Raising a lower bound with T1 and T2 operators, a few at a time: 5 electrons in 5 orbitals of the radical cation of malonaldehyde enol with the three bonds at C2 each 32° out of plane, with one electron removed

C₃H₄O₂⁺, the radical cation of malonaldehyde enol (SMILES O=C/C=C\O, with its heavy atoms numbered from the left), with the three bonds at C2 each 32° out of plane. Bond lengths in Å: O1–C2 1.18; C3–C4 1.36; C4–O5 1.30. We keep 5 electrons in 5 localized ROHF/6-31G orbitals of the doublet, and freeze the other 32. Filled in the mean field: 1 = π(C4–O5), 2 = π(O1–C2). Half filled: 3 = p(O1) − p(C3) − p(C4). Empty: 4 = π*(O1–C2), 5 = π*(C3–C4).

Let a_p and b_p remove an up and a down electron from orbital p, and E_pq = a_p†a_q + b_p†b_q. Then H = Σ h_pq E_pq + ½ Σ (pq|rs) (E_pq E_rs − δ_qr E_ps) is defined by these rounded integrals, with h_pq = h_qp and (pq|rs) = (qp|rs) = (rs|pq). Any others are set to zero. That can drop small repulsion integrals, apart from their mean field, which we add to h. With that and the rounding, this H is only a model of the active space. Energies are in millihartree.
h11 = −2107, h22 = −1926, h33 = −1725, h44 = −1541, h55 = −1502, h12 = −12, h13 = −39, h14 = 4, h15 = −56, h23 = 21, h24 = 1, h25 = −2, h34 = −13, h35 = −40, h45 = 53
(11|11) = 651, (11|22) = 166, (11|33) = 299, (11|44) = 168, (11|55) = 370, (22|22) = 507, (22|33) = 299, (22|44) = 523, (22|55) = 237, (33|33) = 380, (33|44) = 292, (33|55) = 395, (44|44) = 572, (44|55) = 231, (55|55) = 481
(13|13) = 50, (15|15) = 61, (23|23) = 40, (24|24) = 164, (25|25) = 15, (34|34) = 22, (35|35) = 108, (45|45) = 9
(11|12) = 3, (11|13) = 103, (11|14) = −9, (11|15) = 81, (11|23) = −24, (11|24) = −14, (11|25) = 2, (11|34) = −18, (11|35) = 104, (11|45) = −3, (22|12) = −9, (22|13) = −23, (22|23) = 55, (22|24) = 28, (22|25) = −22, (22|34) = 42, (22|35) = −70, (22|45) = −12, (33|12) = 5, (33|13) = −23, (33|14) = 2, (33|15) = −16, (33|23) = −30, (33|24) = 12, (33|25) = 20, (33|34) = −14, (33|35) = −32, (33|45) = 11, (44|12) = −10, (44|13) = −22, (44|14) = 2, (44|23) = 58, (44|24) = −6, (44|25) = −27, (44|34) = 39, (44|35) = −64, (44|45) = −10, (55|12) = 9, (55|13) = −29, (55|14) = 3, (55|15) = −44, (55|23) = −49, (55|24) = −5, (55|25) = 22, (55|34) = −29, (55|35) = 29, (55|45) = 13
(12|13) = −2, (12|15) = −3, (12|23) = −5, (12|24) = −3, (12|25) = 2, (12|34) = −3, (12|35) = 2, (13|14) = −5, (13|15) = 51, (13|23) = 4, (13|24) = −2, (13|25) = −2, (13|35) = 14, (13|45) = −2, (14|15) = −5, (14|23) = −2, (14|24) = −6, (14|34) = −2, (14|35) = −2, (14|45) = 2, (15|23) = 5, (15|34) = 3, (15|35) = −14, (23|24) = 38, (23|25) = −22, (23|34) = 25, (23|35) = 5, (23|45) = −14, (24|25) = −16, (24|34) = 39, (24|35) = −10, (24|45) = −24, (25|34) = −13, (25|35) = −18, (25|45) = 9, (34|45) = −12, (35|45) = −13

Here we take one electron away, and keep the same orbitals and geometry.

E₀ is the lowest energy of this finite-basis H for N↑ = 2 up and N↓ = 2 down electrons. Write u_p = a_p†a_p and d_p = b_p†b_p for the occupations. ⟨H⟩ is linear in the moments, the expectation values of normal-ordered products, which make up the reduced density matrices (RDMs). As H is real, we can take the state to be real, so that a product and its adjoint have the same moment. We also average every state over exchanging up and down, so that ⟨d1⟩ = ⟨u1⟩ and so on. Minimizing ⟨H⟩ over all values of the moments that meet a chosen set of necessary conditions is a semidefinite program, and gives a lower bound (the variational 2-RDM method, or bootstrap).

The N-representability conditions that we impose are:
- Sum rules: ⟨(N↑ − 2)X⟩ = ⟨(N↓ − 2)X⟩ = 0, where X is 1, a_p†a_q or b_p†b_q.
- The square O†O has ⟨O†O⟩ ≥ 0 for every real combination O of the operators in a chosen basis, so that their moment matrix ⟨A†B⟩ is positive semidefinite. It has a block for each way of changing N↑ and N↓, up to exchanging them: a†a (with b†b and 1), a†b, aa, ba, a†a†, a†b†, a and a†. Complete blocks give the P (pair), Q (hole pair) and G (particle–hole) conditions.

For a cubic operator O, the three-body terms cancel in the anticommutator {O†, O} = O†O + OO†, which we take as its square. So ⟨{O†, O}⟩ ≥ 0 is one more condition on the same moments (Erdahl). Cubic operators in the basis get blocks of their own, with entries ⟨{A†, B}⟩. The blocks are a†aa (with b†ba) and b†aa, which if complete give the T2 condition, and aaa and baa, which give T1. As in the T2′ condition, block a†aa can also take linear operators L′ and L″, through ⟨(O + L′)†(O + L′) + (O + L″)(O + L″)†⟩ ≥ 0. We still write this as ⟨{O†, O}⟩, counting L′ and L″ among O's terms and marking them, as in a1′ and a1″.

This H is small enough to diagonalize, so we do that first. To make a trial state, we take the main kets of the exact lowest state, and optimize and round their amplitudes. This trial state, which we don't normalize, gives an upper bound. In its kets, pq creates the singlet pair a_p†b_q† + a_q†b_p†, and pp creates a_p†b_p†.
ψ = 1000|11 22⟩ − 177|11 44⟩ − 111|13 22⟩ − 95|22 33⟩ − 81|11 23⟩ − 76|22 35⟩ − 73|11 33⟩ − 70|15 22⟩ − 69|11 34⟩ − 67|22 55⟩ + 33|11 35⟩ + 32|11 45⟩ + 31|11 25⟩ + 23|13 44⟩ + 19|33 44⟩ − 17|11 55⟩ + 14|35 44⟩ + 13|15 44⟩ − 12|12 44⟩ + 12|44 55⟩ + 11|14 22⟩ + 11|33 55⟩ + 10|22 34⟩ − 9|33 45⟩ − 8|12 33⟩ − 8|14 33⟩ + 8|22 45⟩ − 7|12 34⟩ + 7|15 33⟩ + 7|15 34⟩ + 6|11 24⟩ − 6|25 33⟩ + 6|34 55⟩ + 5|23 55⟩ + 4|12 55⟩ + 4|13 25⟩ + 2|12 35⟩ + 2|13 55⟩ + 2|14 35⟩ + 2|14 55⟩ − 2|23 44⟩ + 2|24 33⟩ − |25 44⟩
Its energy is U ≈ −6315.252. The orbitals hold 1.92, 1.89, 0.08, 0.07 and 0.03 electrons, each rounded separately. By the gap we mean U minus the lower bound, and by a gain or loss a rise or fall of the lower bound. We also use E₀ to judge our progress and decide when to stop.

We start with every linear and quadratic operator in the basis. The bound is then −6315.901.

At each step we look for single operators or small groups that would rule out the current minimizer, and shortlist them, mainly by cheap estimates that use ψ. We try each candidate by solving again, and keep the one that raises the bound most per operator. Those that we show or work through are picked afterwards: the winner, and a sample that favours large gains and violations. Choices are made before rounding, and ties or very near ties are broken arbitrarily. Gains, losses and computed bounds follow from the rounded gaps, so a very small gain or loss shows as zero. Moments, matrix entries, weights and other diagnostics are each rounded from unrounded values, so they can disagree in the last digits, or show as zero when small. Numbers are computed in floating point unless they are called proved. Proved bounds are rounded outwards, and the windows between them come from the printed numbers. By the minimizer we mean the optimal moments, taken near their analytic centre if they aren't unique.

Step 1. The gap is 0.649. We try 9 candidates, and show 5.
Gains from some candidates: b1†a2a1, b2†a4a2 and b3†a4a2 → 0.001; b2†a2a1, b2†a3a1, b2†a5a1 and b3†a3a2 → 0.009; b1a3a1, b1a5a1, b2a5a1, b3a5a1 and b5a5a1 → 0.015; b1a3a1, b1a5a1, b3a5a1 and b5a5a1 → 0.005; b2a3a2, b3a3a2, b2a4a2, b3a4a2 and b2a5a2 → 0.009.
A larger group can help where its members can't. So when progress is slow, we may also add many of a block's operators at once, and repeatedly drop those that the certificate needs least. Of the groups along the way that are small enough for one step (never over 14) and keep over 15% of the gain that the pruning starts with, we take the one that gains most per operator. Blocks that are hardly violated or lack fewer than four operators are left out. A dash means that the operators added gain too little to be worth pruning, or that pruning left no such group. In block a†aa the pruning starts from only 64 of the missing operators.
block | lowest eigenvalue if complete | missing operators | gain from all | group left by pruning | its gain | per operator
a†aa | −0.0078 | 185 | 0.633 | u2a1, d1a1, d2a1, d2a2, b2†b1a3, d2a3, b3†b1a1, b3†b2a3, d4a4, b5†b1a1, a2′, a3′, a5′, a3″ | 0.035 | 0.0025
b†aa | −0.0026 | 50 | 0.571 | b2†a2a1, b2†a3a1, b2†a5a1, b2†a5a4, b3†a3a1, b3†a4a1, b4†a2a1, b5†a5a1, b5†a4a2 | 0.097 | 0.011
baa | −0.0022 | 50 | 0.522 | b1a3a1, b2a3a1, b3a3a1, b1a5a1, b2a5a1, b3a5a1, b2a3a2, b2a4a2, b2a5a2, b3a4a3, b5a4a3, b3a5a3, b5a5a3, b3a5a4 | 0.144 | 0.010
We keep b2†a2a1, b2†a3a1, b2†a5a1, b2†a5a4, b3†a3a1, b3†a4a1, b4†a2a1, b5†a5a1 and b5†a4a2.

In tables, O combines the new operators, and perhaps some already in the basis, so that its square has a negative average at the minimizer.

Steps 2 to 4, showing only what we keep:
step | gap | add | O | ⟨{O†, O}⟩ | in ψ | gain
2 | 0.552 | b1†a2a1, b2†a5a2, b3†a2a1 | b2†a2a1 + 0.5 b1†a2a1 − 0.13 b3†a2a1 − 0.1 b2†a5a2 | −0.00070 | 0.00048 | 0.056
3 | 0.496 | b5†a5a2 | b2†a2a1 + 0.22 b5†a5a2 + 0.2 b1†a2a1 − 0.11 b3†a2a1 + 0.01 b4†a2a1 | −0.00013 | 0.00019 | 0.028
4 | 0.468 | b2†a4a1 | b2†a3a1 + 0.8 b2†a5a1 − 0.2 b2†a5a2 − 0.11 b2†a4a1 − 0.04 b3†a2a1 − 0.02 b4†a2a1 | −0.000083 | 0.00029 | 0.030

The dual solution is a certificate: it writes ⟨H⟩ as the bound plus nonnegative terms, such as weighted squares. A term's slack is its value in ψ, so the slacks add up to the gap and show where the bound, or ψ, falls short. In a tight certificate, an operator's square can therefore have a large weight only if the operator nearly annihilates ψ. A certificate's split into squares isn't unique, so squares that we quote in different places can come from different splits. If a square averages to −v at the minimizer, forcing it up to zero should raise the bound by about kv²/2, where k is its stiffness. A new operator often gains more than that, since it allows other squares too. One extra solve gives the stiffness of every square: 1/k = gᵀ(∇²Φ)⁻¹g, where g is the gradient of that average with respect to the independent moments, and Φ = −μ Σ log det is the interior-point solver's barrier, summed over the blocks and scalar inequalities, at the central path's point with μ = gap/200.

Step 5. The gap is 0.438. We try 31 candidates, and show 6.
Slack in each block or other part of the certificate, leaving out any that rounds to zero: a†a 0.206, a†b 0.039, aa 0.030, ba 0.059, a†b† 0.051, b†aa 0.053.
Terms with most slack, taking at most one from each block: the square of a1†a5 + b1†b5 + 0.85 a1†a3 − 1.07 + … with weight 58 has 0.07; the square of a2†b2† + 0.18 a4†b4† + 0.12 a1†b3† + 0.12 a3†b1† + … with weight 65 has 0.037; the square of b2†a3a1 + 0.75 b2†a5a1 − 0.73 b2†a2a1 + 0.31 b5†a4a2 + … with weight 106 has 0.032.
add | lowest eigenvector of the enlarged matrix | eigenvalue −v | eigenvector's square in ψ | k | kv²/2 | gain
b1†a3a1 | 0.9 b2†a2a1 + 0.3 b1†a3a1 − 0.2 b3†a3a1 + 0.2 b1†a2a1 + … | −0.000069 | 0.00021 | 310000 | 0.001 | 0.002
b1†a4a1, b4†a3a1, b4†a4a1, b5†a4a1 | 0.5 b3†a4a1 + 0.5 b4†a3a1 + 0.4 b4†a4a1 − 0.3 b1†a4a1 + … | −0.0010 | 0.00019 | 70000 | 0.035 | 0.086
b1†a4a1, b4†a3a1, b5†a4a1 | 0.5 b4†a3a1 + 0.5 b3†a4a1 − 0.4 b5†a5a1 − 0.4 b3†a3a1 + … | −0.00078 | 0.00018 | 120000 | 0.037 | 0.058
b2†a5a3 | 0.6 b2†a3a1 + 0.6 b2†a5a2 + 0.5 b2†a5a1 − 0.06 b2†a5a3 + … | −0.00031 | 0.00012 | 270000 | 0.013 | 0.021
b3†a5a1 | 0.7 b2†a2a1 − 0.4 b3†a3a1 − 0.3 b3†a5a1 − 0.3 b2†a3a1 + … | −0.00012 | 0.00019 | 320000 | 0.002 | 0.007
b5†a3a1 | 0.7 b2†a2a1 + 0.4 b5†a5a1 + 0.3 b1†a2a1 + 0.2 b5†a3a1 + … | −0.00013 | 0.00015 | 310000 | 0.003 | 0.005
We keep b1†a4a1, b4†a3a1, b4†a4a1 and b5†a4a1.

Step 6. The gap is 0.352. We try 29 candidates, and show 10.
add | eigenvector | −v | in ψ | k | kv²/2 | gain
b1†a3a1 | 0.8 b2†a2a1 + 0.3 b1†a3a1 − 0.3 b3†a3a1 − 0.2 b4†a4a1 + … | −0.00010 | 0.00014 | 170000 | 0.001 | 0.003
b1†a5a1 | 0.6 b5†a5a1 + 0.4 b3†a3a1 − 0.4 b3†a4a1 − 0.1 b1†a5a1 + … | −0.000027 | 0.00011 | 1400000 | 0.001 | 0.002
b1†a4a3 | 0.6 b4†a4a1 + 0.5 b2†a2a1 + 0.4 b3†a4a1 − 0.009 b1†a4a3 + … | −0.000018 | 0.00012 | 1700000 | <0.001 | 0.001
b2†a3a2 | 0.6 b2†a2a1 − 0.5 b2†a3a2 − 0.3 b5†a5a1 + 0.3 b1†a2a1 + … | −0.00020 | 0.00021 | 160000 | 0.003 | 0.010
b2†a3a2, b5†a3a1 | 0.6 b2†a2a1 + 0.5 b1†a2a1 − 0.4 b2†a3a2 + 0.3 b5†a3a1 + … | −0.00032 | 0.00024 | 140000 | 0.007 | 0.017
b2†a5a3 | 0.7 b2†a3a1 + 0.6 b2†a5a1 + 0.4 b2†a5a2 − 0.05 b2†a5a3 + … | −0.00020 | 0.000064 | 480000 | 0.010 | 0.021
b3†a5a1 | 0.6 b4†a4a1 + 0.6 b5†a5a1 + 0.4 b2†a2a1 − 0.3 b3†a5a1 + … | −0.000075 | 0.000057 | 350000 | 0.001 | 0.003
b3†a4a2 | 0.5 b5†a4a2 − 0.4 b3†a4a1 − 0.4 b4†a3a1 + 0.2 b3†a4a2 + … | −0.000093 | 0.00017 | 590000 | 0.003 | 0.006
b4†a5a1 | 0.7 b4†a4a1 − 0.5 b4†a5a1 + 0.4 b3†a4a1 − 0.2 b5†a5a1 + … | −0.00027 | 0.000089 | 260000 | 0.009 | 0.016
b4†a4a2 | 0.6 b4†a4a1 + 0.4 b3†a4a1 + 0.4 b4†a3a1 − 0.2 b4†a4a2 + … | −0.000023 | 0.000082 | 870000 | <0.001 | 0.001
We keep b2†a5a3.

Step 7. The gap is 0.331. We try 29 candidates, and show 6.
add | eigenvector | −v | in ψ | k | kv²/2 | gain
b1†a5a2, b5†a3a1 | 0.7 b2†a5a2 − 0.4 b1†a2a1 − 0.4 b5†a3a1 + 0.3 b2†a3a1 + … | −0.00028 | 0.00018 | 210000 | 0.008 | 0.017
b1†a5a3 | 0.7 b2†a3a1 + 0.6 b2†a5a1 + 0.3 b5†a5a1 − 0.023 b1†a5a3 + … | −0.000045 | 0.000090 | 2700000 | 0.003 | 0.008
b2†a3a2 | 0.6 b2†a3a2 − 0.6 b2†a2a1 + 0.3 b5†a5a1 − 0.3 b1†a2a1 + … | −0.00021 | 0.00024 | 120000 | 0.003 | 0.006
b4†a5a1 | 0.6 b4†a4a1 − 0.5 b4†a5a1 + 0.4 b3†a4a1 − 0.2 b5†a5a1 + … | −0.00029 | 0.00010 | 240000 | 0.010 | 0.016
b5†a2a1 | 0.6 b2†a3a1 + 0.5 b2†a5a1 − 0.3 b1†a2a1 + 0.04 b5†a2a1 + … | −0.00031 | 0.00018 | 390000 | 0.019 | 0.032
b5†a3a2 | 0.5 b2†a2a1 + 0.4 b5†a4a2 + 0.4 b2†a3a1 + 0.3 b5†a3a2 + … | −0.00011 | 0.00012 | 660000 | 0.004 | 0.015
We keep b5†a2a1, which takes two electrons from π(C4–O5) and π(O1–C2) and puts one into π*(C3–C4).

Step 8. The gap is 0.299. We try 30 candidates.
As a check, we then solve for each operator not yet in block b†aa, with these gains: b1†a3a1 → 0.003; b1†a5a1 → 0.002; b1†a3a2 → 0.003; b1†a4a2 → 0.001; b1†a5a2 → 0.005; b1†a4a3 → 0.000; b1†a5a3 → 0.002; b1†a5a4 → 0.000; b2†a3a2 → 0.006; b2†a4a2 → 0.004; b2†a4a3 → 0.005; b3†a5a1 → 0.008; b3†a3a2 → 0.001; b3†a4a2 → 0.008; b3†a5a2 → 0.007; b3†a4a3 → 0.001; b3†a5a3 → 0.003; b3†a5a4 → 0.001; b4†a5a1 → 0.020; b4†a3a2 → 0.004; b4†a4a2 → 0.001; b4†a5a2 → 0.009; b4†a4a3 → 0.001; b4†a5a3 → 0.002; b4†a5a4 → 0.001; b5†a3a1 → 0.005; b5†a3a2 → 0.003; b5†a4a3 → 0.000; b5†a5a3 → 0.001; b5†a5a4 → 0.000.
The best of these is also the best of our candidates. We keep b4†a5a1, which takes two electrons from π(C4–O5) and π*(C3–C4) and puts one into π*(O1–C2). Since b4†a5a1 takes an electron from the nearly empty π*(C3–C4), and its adjoint takes an electron from the nearly empty π*(O1–C2), both nearly annihilate ψ, and its square averages to only 0.0033 there. The new certificate has b4†a5a1 in the square of b4†a4a1 + 0.83 b3†a4a1 − 0.5 b5†a5a1 − 0.45 b4†a5a1 + …, with weight 58.

Step 9. The gap is 0.279. We try 29 candidates, and show 7.
Slack by part: a†a 0.125, a†b 0.043, aa 0.023, ba 0.039, a†b† 0.008, b†aa 0.041.
Terms with most slack: the square of a1†a5 + b1†b5 + 0.88 a1†a3 + 0.88 b1†b3 + … with weight 83 has 0.06; the square of b5†a5a1 − 0.87 b2†a2a1 + 0.85 b3†a3a1 − 0.67 b3†a4a1 + … with weight 52 has 0.020; the square of a2†b5 − 0.81 a2†b4 − 0.81 a2†b3 + 0.23 a4†b2 + … with weight 89 has 0.016.
add | eigenvector | −v | in ψ | k | kv²/2 | gain
b1†a5a2 | 0.9 b2†a5a2 − 0.5 b1†a2a1 − 0.1 b2†a5a1 − 0.1 b1†a5a2 + … | −0.00021 | 0.00014 | 170000 | 0.004 | 0.006
b1†a4a3 | 0.8 b4†a4a1 + 0.5 b3†a4a1 + 0.3 b4†a3a1 − 0.012 b1†a4a3 + … | −0.000033 | 0.00013 | 2100000 | 0.001 | 0.003
b2†a3a2 | 0.5 b2†a3a2 − 0.5 b2†a2a1 − 0.4 b1†a2a1 + 0.3 b5†a5a1 + … | −0.00018 | 0.00027 | 150000 | 0.002 | 0.006
b3†a5a1 | 0.6 b5†a5a1 − 0.4 b3†a5a1 − 0.3 b4†a3a1 + 0.3 b2†a2a1 + … | −0.00016 | 0.000091 | 560000 | 0.007 | 0.014
b4†a5a3 | 0.6 b2†a3a1 − 0.5 b4†a4a1 + 0.4 b2†a5a1 − 0.023 b4†a5a3 + … | −0.000013 | 0.000058 | 13000000 | 0.001 | 0.003
b5†a3a2 | 0.7 b2†a2a1 + 0.4 b5†a4a2 + 0.3 b5†a5a1 + 0.2 b5†a3a2 + … | −0.000028 | 0.000048 | 1000000 | <0.001 | 0.002
b5†a5a3 | 0.5 b5†a5a1 − 0.5 b3†a4a1 − 0.4 b4†a4a1 + 0.2 b5†a5a3 + … | −0.000035 | 0.00011 | 1700000 | 0.001 | 0.003
We keep b3†a5a1. Since b3†a5a1 takes an electron from the nearly empty π*(C3–C4), and its adjoint puts an electron into the nearly full π(C4–O5), both nearly annihilate ψ, and its square averages to only 0.011 there. The new certificate has b3†a5a1 in the square of b2†a3a1 − 0.87 b5†a5a1 + 0.81 b2†a5a1 + 0.36 b3†a5a1 + …, with weight 87, and its cross terms with b3†a5a1 supply 50 of the coefficient 84 of ⟨a2†a3⟩ in ⟨H⟩.

Step 10. The gap is 0.265. We try 29 candidates, and show 6.
add | eigenvector | −v | in ψ | k | kv²/2 | gain
b1†a5a1 | 0.7 b3†a5a1 − 0.5 b1†a5a1 − 0.3 b4†a4a1 − 0.3 b4†a5a1 + … | −0.00019 | 0.00012 | 510000 | 0.009 | 0.016
b1†a3a2, b2†a3a2 | 0.6 b2†a3a2 − 0.6 b1†a2a1 + 0.4 b2†a5a2 − 0.1 b1†a3a2 + … | −0.00046 | 0.00021 | 70000 | 0.007 | 0.012
b1†a5a2 | 0.9 b2†a5a2 − 0.4 b1†a2a1 + 0.1 b3†a5a1 − 0.09 b1†a5a2 + … | −0.00031 | 0.00014 | 200000 | 0.010 | 0.010
b1†a5a3 | 0.7 b3†a5a1 − 0.4 b4†a4a1 + 0.3 b2†a5a2 − 0.06 b1†a5a3 + … | −0.00017 | 0.00013 | 530000 | 0.008 | 0.013
b2†a4a2 | 0.5 b2†a5a2 − 0.4 b4†a3a1 + 0.4 b2†a2a1 + 0.3 b2†a4a2 + … | −0.00012 | 0.00022 | 270000 | 0.002 | 0.004
b4†a4a2 | 0.5 b4†a4a1 − 0.5 b4†a3a1 − 0.4 b4†a5a1 + 0.3 b4†a4a2 + … | −0.000071 | 0.000071 | 670000 | 0.002 | 0.004
We keep b1†a5a1, which takes two electrons from π(C4–O5) and π*(C3–C4) and puts one into π(C4–O5). The new certificate has b1†a5a1 in the square of b3†a5a1 − 0.57 b1†a5a1 + 0.37 b3†a3a1 − 0.34 b4†a5a1 + …, with weight 95, and its cross terms with b1†a5a1 supply 109 of the coefficient 412 of ⟨d1a1†a3⟩ in ⟨H⟩.

Step 11. The gap is 0.249. We try 29 candidates, and show 9.
add | eigenvector | −v | in ψ | k | kv²/2 | gain
b1†a3a1 | 0.5 b3†a3a1 + 0.4 b5†a5a1 − 0.4 b2†a2a1 − 0.4 b1†a3a1 + … | −0.000082 | 0.000090 | 600000 | 0.002 | 0.006
b1†a3a2 | 0.5 b2†a2a1 + 0.5 b2†a5a2 − 0.4 b1†a2a1 − 0.07 b1†a3a2 + … | −0.000057 | 0.00016 | 400000 | 0.001 | 0.003
b1†a3a2, b1†a5a2, b2†a3a2 | 0.6 b1†a2a1 − 0.5 b2†a5a2 − 0.5 b2†a3a2 − 0.1 b3†a5a1 + … | −0.00056 | 0.000094 | 80000 | 0.013 | 0.022
b1†a3a2, b2†a3a2 | 0.6 b2†a3a2 − 0.6 b1†a2a1 + 0.3 b2†a5a2 − 0.1 b1†a3a2 + … | −0.00044 | 0.00021 | 71000 | 0.007 | 0.011
b1†a5a2 | 0.8 b2†a5a2 − 0.4 b1†a2a1 + 0.2 b3†a5a1 − 0.1 b1†a5a2 + … | −0.00031 | 0.00014 | 190000 | 0.009 | 0.012
b2†a4a3 | 0.6 b4†a3a1 − 0.4 b5†a4a2 + 0.3 b2†a2a1 − 0.021 b2†a4a3 + … | −0.000078 | 0.00010 | 980000 | 0.003 | 0.005
b4†a3a2 | 0.5 b3†a5a1 + 0.5 b4†a3a1 + 0.3 b3†a3a1 + 0.08 b4†a3a2 + … | −0.00012 | 0.000076 | 1300000 | 0.009 | 0.015
b4†a5a2 | 0.5 b3†a5a1 + 0.4 b3†a3a1 + 0.4 b2†a3a1 + 0.1 b4†a5a2 + … | −0.00011 | 0.00011 | 2100000 | 0.013 | 0.016
b5†a3a2 | 0.4 b5†a4a2 + 0.4 b5†a5a1 + 0.4 b3†a3a1 + 0.2 b5†a3a2 + … | −0.000055 | 0.000075 | 1400000 | 0.002 | 0.004
We keep b4†a5a2, which takes two electrons from π(O1–C2) and π*(C3–C4) and puts one into π*(O1–C2).

Step 12. The gap is 0.233. We try 29 candidates, and show 7.
add | eigenvector | −v | in ψ | k | kv²/2 | gain
b1†a3a2, b2†a3a2 | 0.6 b2†a3a2 − 0.6 b1†a2a1 + 0.3 b2†a5a2 − 0.2 b2†a2a1 + … | −0.00038 | 0.00018 | 74000 | 0.005 | 0.010
b1†a5a2 | 0.8 b2†a5a2 − 0.4 b1†a2a1 + 0.2 b3†a5a1 − 0.1 b1†a5a2 + … | −0.00030 | 0.00013 | 190000 | 0.009 | 0.012
b1†a5a3 | 0.6 b3†a5a1 + 0.4 b2†a3a1 + 0.4 b2†a5a1 − 0.06 b1†a5a3 + … | −0.00012 | 0.000073 | 590000 | 0.004 | 0.013
b2†a3a2 | 0.6 b2†a2a1 − 0.5 b2†a3a2 + 0.4 b1†a2a1 − 0.2 b2†a5a2 + … | −0.00016 | 0.00025 | 160000 | 0.002 | 0.005
b3†a3a2, b3†a4a2, b3†a5a2 | 0.6 b3†a4a2 + 0.4 b5†a4a2 + 0.4 b3†a3a2 − 0.3 b3†a5a2 + … | −0.00032 | 0.00014 | 190000 | 0.010 | 0.021
b5†a3a1 | 0.5 b2†a2a1 + 0.4 b5†a5a1 + 0.4 b5†a3a1 − 0.3 b1†a5a1 + … | −0.000083 | 0.000057 | 610000 | 0.002 | 0.003
b5†a5a3 | 0.5 b4†a4a1 − 0.4 b2†a3a1 − 0.3 b2†a5a1 − 0.2 b5†a5a3 + … | −0.000027 | 0.000088 | 2500000 | 0.001 | 0.003
We keep b1†a5a3. To see why b3†a5a1 and b1†a5a3 go together, note that (b3†a5a1)†|22 33⟩ = −(b1†a5a3)†|11 22⟩. These kets have amplitudes −95 and 1000 in ψ, so they cancel in the adjoint of b3†a5a1 − 0.095 b1†a5a3. Its square averages to 0.0023 in ψ, against 0.011 for b3†a5a1 alone.

Step 13. The gap is 0.220. We try 29 candidates, and show 6.
add | eigenvector | −v | in ψ | k | kv²/2 | gain
b1†a3a1 | 0.6 b3†a3a1 − 0.5 b1†a3a1 + 0.4 b4†a3a1 + 0.3 b3†a5a1 + … | −0.00013 | 0.000065 | 280000 | 0.002 | 0.006
b1†a3a2, b1†a5a2, b2†a3a2 | 0.6 b1†a2a1 − 0.6 b2†a5a2 − 0.4 b2†a3a2 + 0.2 b1†a5a1 + … | −0.00049 | 0.000075 | 84000 | 0.010 | 0.018
b1†a3a2, b2†a3a2 | 0.7 b2†a3a2 − 0.6 b1†a2a1 + 0.3 b2†a5a2 − 0.2 b2†a2a1 + … | −0.00037 | 0.00014 | 82000 | 0.006 | 0.011
b1†a5a2 | 0.8 b2†a5a2 − 0.4 b1†a2a1 − 0.3 b1†a5a1 − 0.1 b1†a5a2 + … | −0.00028 | 0.00015 | 100000 | 0.004 | 0.007
b4†a3a2 | 0.5 b4†a3a1 − 0.5 b5†a4a2 + 0.4 b3†a5a1 + 0.1 b4†a3a2 + … | −0.000090 | 0.000077 | 760000 | 0.003 | 0.005
b5†a3a1 | 0.5 b5†a5a1 + 0.5 b5†a3a1 + 0.4 b2†a2a1 + 0.3 b3†a5a1 + … | −0.00016 | 0.000065 | 640000 | 0.008 | 0.010
We keep b5†a3a1.

Step 14. The gap is 0.210. We try 29 candidates, and show 7.
add | eigenvector | −v | in ψ | k | kv²/2 | gain
b1†a3a1 | 0.7 b3†a3a1 − 0.5 b1†a3a1 + 0.4 b4†a4a1 − 0.3 b5†a3a1 + … | −0.00016 | 0.000038 | 280000 | 0.004 | 0.007
b1†a3a2 | 0.6 b2†a2a1 − 0.5 b1†a2a1 + 0.4 b2†a5a2 − 0.09 b1†a3a2 + … | −0.00012 | 0.00011 | 510000 | 0.004 | 0.009
b1†a3a2, b2†a3a2 | 0.7 b1†a2a1 − 0.6 b2†a3a2 − 0.3 b2†a5a2 + 0.1 b5†a3a1 + … | −0.00038 | 0.00015 | 81000 | 0.006 | 0.014
b1†a5a2 | 0.8 b2†a5a2 − 0.4 b1†a2a1 − 0.3 b1†a5a1 − 0.1 b1†a5a2 + … | −0.00029 | 0.00015 | 110000 | 0.005 | 0.008
b2†a4a2 | 0.5 b4†a3a1 − 0.4 b5†a4a2 + 0.3 b3†a4a1 − 0.2 b2†a4a2 + … | −0.000050 | 0.00015 | 530000 | 0.001 | 0.002
b3†a4a3 | 0.6 b4†a4a1 − 0.3 b5†a5a1 − 0.3 b3†a5a1 + 0.06 b3†a4a3 + … | −0.000025 | 0.000060 | 3700000 | 0.001 | 0.004
b4†a3a2 | 0.5 b5†a4a2 − 0.5 b4†a3a1 − 0.4 b3†a5a1 − 0.1 b4†a3a2 + … | −0.00010 | 0.00012 | 600000 | 0.003 | 0.004
We keep b1†a3a2.

Step 15. The gap is 0.201. We try 28 candidates, and show 9.
Slack by part: a†a 0.082, a†b 0.019, aa 0.013, ba 0.027, a†b† 0.004, b†aa 0.056.
add | eigenvector | −v | in ψ | k | kv²/2 | gain
b1†a3a1 | 0.6 b1†a3a1 − 0.6 b3†a3a1 + 0.3 b5†a3a1 + 0.3 b1†a2a1 + … | −0.00021 | 0.000049 | 210000 | 0.005 | 0.008
b1†a5a2 | 0.7 b2†a5a2 − 0.6 b1†a2a1 − 0.3 b1†a5a1 − 0.1 b1†a5a2 + … | −0.00032 | 0.000073 | 130000 | 0.007 | 0.008
b2†a3a2 | 0.6 b1†a2a1 − 0.6 b2†a3a2 + 0.3 b2†a2a1 − 0.3 b2†a5a2 + … | −0.00029 | 0.00014 | 97000 | 0.004 | 0.005
b2†a4a3 | 0.5 b5†a4a2 − 0.4 b4†a3a1 − 0.4 b1†a2a1 + 0.023 b2†a4a3 + … | −0.00011 | 0.00012 | 500000 | 0.003 | 0.005
b3†a3a2 | 0.4 b5†a4a2 − 0.4 b4†a3a1 − 0.4 b1†a2a1 − 0.3 b3†a3a2 + … | −0.00011 | 0.00020 | 300000 | 0.002 | 0.004
b3†a5a2 | 0.5 b1†a2a1 − 0.5 b2†a5a2 + 0.4 b3†a5a1 − 0.2 b3†a5a2 + … | −0.000087 | 0.000056 | 350000 | 0.001 | 0.003
b3†a5a3 | 0.4 b2†a3a1 + 0.4 b3†a5a1 − 0.4 b4†a4a1 − 0.1 b3†a5a3 + … | −0.000060 | 0.000072 | 1300000 | 0.002 | 0.008
b4†a4a3 | 0.6 b4†a4a1 − 0.4 b4†a5a1 + 0.3 b4†a4a3 − 0.3 b3†a5a1 + … | −0.000080 | 0.000086 | 620000 | 0.002 | 0.005
b5†a5a3 | 0.6 b5†a5a1 + 0.4 b3†a5a1 + 0.4 b5†a3a1 + 0.2 b5†a5a3 + … | −0.000047 | 0.00010 | 1000000 | 0.001 | 0.003
We keep b1†a3a1. The new certificate has b1†a3a1 in the square of b3†a3a1 + 0.68 b4†a5a1 + 0.6 b2†a3a1 − 0.36 b1†a3a1 + …, with weight 46, and its cross terms with b1†a3a1 supply −33 of the coefficient −156 of ⟨a1†a3⟩ in ⟨H⟩.

Step 16. The gap is 0.193. We try 25 candidates, and show 7.
Terms with most slack: the square of a1†a5 + b1†b5 + 0.78 a1†a3 + 0.78 b1†b3 + … with weight 103 has 0.047; the square of b5†a5a1 − 0.9 b2†a2a1 + 0.65 b3†a3a1 + 0.41 b2†a3a1 + … with weight 88 has 0.018; the square of b5a5 + 0.42 b3a3 − 0.31 b5a3 − 0.31 b3a5 + … with weight 273 has 0.010.
add | eigenvector | −v | in ψ | k | kv²/2 | gain
b1†a5a2 | 0.7 b2†a5a2 − 0.6 b1†a2a1 − 0.3 b1†a5a1 − 0.1 b1†a5a2 + … | −0.00033 | 0.000074 | 130000 | 0.007 | 0.008
b2†a3a2 | 0.6 b1†a2a1 − 0.6 b2†a3a2 + 0.3 b1†a3a1 − 0.2 b2†a5a2 + … | −0.00036 | 0.00015 | 82000 | 0.005 | 0.005
b2†a4a2 | 0.5 b2†a2a1 − 0.4 b1†a2a1 − 0.4 b4†a3a1 + 0.2 b2†a4a2 + … | −0.000086 | 0.00012 | 250000 | 0.001 | 0.002
b3†a5a2 | 0.6 b1†a2a1 − 0.5 b2†a5a2 + 0.2 b3†a5a1 − 0.2 b3†a5a2 + … | −0.000089 | 0.000084 | 330000 | 0.001 | 0.003
b4†a4a2 | 0.6 b4†a4a1 + 0.4 b5†a4a2 − 0.3 b4†a3a1 + 0.3 b4†a4a2 + … | −0.000061 | 0.000072 | 600000 | 0.001 | 0.002
b5†a3a2 | 0.4 b5†a4a2 + 0.4 b1†a3a1 + 0.3 b5†a5a1 + 0.3 b5†a3a2 + … | −0.000074 | 0.000085 | 310000 | 0.001 | 0.003
b5†a5a4 | 0.6 b3†a5a1 − 0.5 b4†a4a1 + 0.3 b2†a3a1 − 0.05 b5†a5a4 + … | −0.000016 | 0.000051 | 5000000 | 0.001 | 0.003
We keep b1†a5a2, which takes two electrons from π(O1–C2) and π*(C3–C4) and puts one into π(C4–O5).

Step 17. The gap is 0.185. We try 27 candidates, and show 9.
add | eigenvector | −v | in ψ | k | kv²/2 | gain
b1†a4a3 | 0.5 b4†a4a1 + 0.4 b1†a2a1 − 0.4 b5†a5a1 − 0.03 b1†a4a3 + … | −0.00013 | 0.000086 | 380000 | 0.003 | 0.006
b1†a4a3, b3†a3a2, b3†a4a2 | 0.5 b1†a2a1 + 0.4 b3†a3a2 + 0.4 b3†a4a2 + 0.3 b5†a5a2 + … | −0.00041 | 0.000080 | 64000 | 0.005 | 0.014
b4†a4a3 | 0.5 b4†a4a1 − 0.5 b4†a5a1 − 0.3 b3†a5a1 + 0.3 b4†a4a3 + … | −0.000075 | 0.000067 | 960000 | 0.003 | 0.007
b1†a5a4 | 0.4 b3†a5a1 + 0.4 b5†a5a1 − 0.4 b1†a2a1 + 0.018 b1†a5a4 + … | −0.00013 | 0.000060 | 530000 | 0.004 | 0.007
b2†a4a2, b3†a3a2, b3†a4a2 | 0.6 b3†a4a2 + 0.4 b1†a2a1 + 0.4 b3†a3a2 − 0.3 b2†a2a1 + … | −0.00039 | 0.00011 | 75000 | 0.006 | 0.016
b2†a4a3 | 0.5 b2†a5a2 − 0.5 b1†a2a1 + 0.4 b5†a4a2 + 0.02 b2†a4a3 + … | −0.000060 | 0.000051 | 620000 | 0.001 | 0.002
b3†a3a2 | 0.5 b1†a2a1 − 0.4 b2†a5a2 − 0.3 b5†a4a2 + 0.3 b3†a3a2 + … | −0.00017 | 0.000078 | 160000 | 0.002 | 0.006
b3†a3a2, b3†a4a2 | 0.5 b1†a2a1 + 0.5 b3†a3a2 + 0.4 b3†a4a2 + 0.4 b5†a5a2 + … | −0.00032 | 0.00010 | 64000 | 0.003 | 0.007
b4†a5a4 | 0.6 b4†a4a1 − 0.4 b2†a3a1 − 0.3 b2†a5a1 − 0.1 b4†a5a4 + … | −0.000045 | 0.000057 | 2400000 | 0.002 | 0.007
We keep b4†a4a3.

Step 18. The gap is 0.178. We try 24 candidates, and show 6.
Gains from some candidates: b1†a5a4 → 0.006; b3†a3a2 → 0.007; b3†a3a2 and b3†a4a2 → 0.009; b3†a4a2 → 0.003; b3†a4a3 → 0.003; b4†a5a4 → 0.002.
We again add many operators at once and prune them. In block a†aa the pruning starts from only 64 of the missing operators.
block | lowest eigenvalue if complete | missing operators | gain from all | group left by pruning | its gain | per operator
a†aa | −0.0013 | 185 | 0.162 | – | – | –
b†aa | −0.00055 | 20 | 0.100 | b1†a4a3, b1†a5a4, b2†a4a3, b3†a3a2, b3†a4a2, b3†a4a3, b5†a4a3, b5†a5a3 | 0.057 | 0.0071
baa | −0.00051 | 50 | 0.089 | – | – | –
We keep b1†a4a3, b1†a5a4, b2†a4a3, b3†a3a2, b3†a4a2, b3†a4a3, b5†a4a3 and b5†a5a3.

At step 2 we also tried adding many operators at once and pruning them, but got no better small group. With 38 operators added, the bound is −6315.373 and the gap is 0.121. We stop here to keep the program small.

To judge what completing one block would gain, we can add up kv²/2 over the negative eigenvectors that it would have at the last minimizer:
block | lowest eigenvalue | Σ kv²/2 | gain
a†aa | −0.00066 | 0.16 | 0.105
b†aa | −0.00019 | 0.023 | 0.043
aaa | 0 | 0 | 0.000
baa | −0.00017 | 0.033 | 0.055
Completing every cubic block would leave a gap of 0.016.

The sum-of-squares certificate for the conditions that we chose, rounded to rational numbers and verified in exact arithmetic, proves E₀ ≥ −6315.374. These are some of its main squares:
weight | operator | slack
308 | b2†a3a1 + 0.84 b2†a5a1 + 0.3 b5†a4a2 − 0.24 b4†a4a3 + … | 0.006
245 | b2†a2a1 − 0.5 b4†a4a1 − 0.19 b3†a4a1 + 0.18 b5†a5a2 + … | 0.007
181 | b5†a5a1 − 0.64 b3†a5a1 − 0.32 b1†a2a1 + 0.25 b4†a4a1 + … | 0.007
161 | b4†a4a1 − 0.33 b3†a5a1 + 0.32 b3†a4a1 + 0.29 b3†a3a1 + … | 0.004
139 | b3†a4a2 − 0.99 b5†a4a2 − 0.41 b4†a3a1 − 0.24 b4†a5a1 + … | 0.008
76 | b3†a5a1 − 0.47 b4†a5a1 + 0.34 b1†a2a1 − 0.31 b5†a5a2 + … | 0.003

With the trial state, we have proved −6315.374 ≤ E₀ ≤ −6315.252, a window of 0.122. Our earlier diagonalization gave E₀ ≈ −6315.268, so the lower bound is off by 0.106 and the upper by 0.016.